Barta's bound for the XXZ model on an 8-site fragment of the triangular lattice

For 8 spins 1/2, H = Σ (−SᵢˣSⱼˣ − SᵢʸSⱼʸ + SᵢᶻSⱼᶻ) over 11 bonds: 1–3, 1–4, 2–5, 2–6, 3–4, 3–7, 4–5, 4–7, 5–6, 5–8, 6–8. Bound the lowest energy E with total Sᶻ = 0, and the step from E to the lowest energy with Sᶻ = 1.

Bounds are rounded outwards (lower ones down, upper ones up) unless marked “about”. Errors and the step's range come from the printed bounds.

Every exchange element is −1/2, though the graph has odd loops, so E ≥ min Hψ/ψ for any ψ > 0 on the 70 configurations with 4 spins down. If a counts antiparallel bonds, ψ = 1 has Hψ/ψ = 2.75 − a. As a is at most 9 and averages 11×2×4×4/(8×7) = 44/7, −6.25 ≤ E ≤ −3.535.

Take ψ = tᵃ with t = 1.34. Exchanging an antiparallel bond's spins adds −½t^(the change in a) to the diagonal energy. The worst configuration at each a:
a | configurations | down spins of the worst | Hψ/ψ
9 | 2 | {1,5,6,7} | −1.75 − ½(4t⁻¹ + 5t⁻²) ≥ −4.635
8 | 10 | {3,4,5,6} | −1.25 − ½(4 + 4t⁻¹) ≥ −4.743
7 | 20 | {2,3,4,5} | −0.75 − ½(t² + 2t + 2 + 2t⁻¹) ≥ −4.735
6 | 20 | {1,2,4,5} | −0.25 − ½(2t² + 4t) ≥ −4.726
5 | 16 | {1,2,3,4} | 0.25 − ½(t² + 2t + 2) ≥ −2.988
1 | 2 | {1,3,4,7} | 2.25 − ½(t⁶) ≥ −0.645
So E ≥ −4.743. Raising t worsens the row a = 7, and lowering it a = 8. Numerically, those values of a hold 35% and 38% of the true state's weight.

For comparison, H is half the sum of the stars of 2, 3 and 4 bonds around every site, with the minima −(2 + 2)/4, −(3 + 2)/4 and −(4 + 2)/4, so E ≥ ½(−4×1 − 2×1.25 − 2×1.5) = −4.75.

The eigenvector certifies −4.40848 ≤ E ≤ −4.40847. Barta's and Rayleigh's bounds, each optimized, with parameters counted after symmetry and errors relative to that upper end:
  tᵃ (1 parameter): −4.740 (7.5%) and −4.225 (4.2%)
  a factor per bond (4 parameters): −4.526 (2.7%) and −4.291 (2.7%)
  + pairs at distance 2 (6 parameters): −4.470 (1.4%) and −4.40833 (0.0032%)
  + all pairs (7 parameters): −4.461 (1.2%) and −4.40837 (0.0023%)
Rayleigh's best t is about 1.535, and at its unrounded value Barta's bound is about −5.7.

With 3 spins down, such functions give [−3.823, −3.78085]. So by them alone the step lies between −3.823 + 4.40837 = 0.58537 and −3.78085 + 4.461 = 0.68015. That sector's eigenvector certifies [−3.78175, −3.78174], and the two eigenvectors narrow the difference to [0.62672, 0.62674].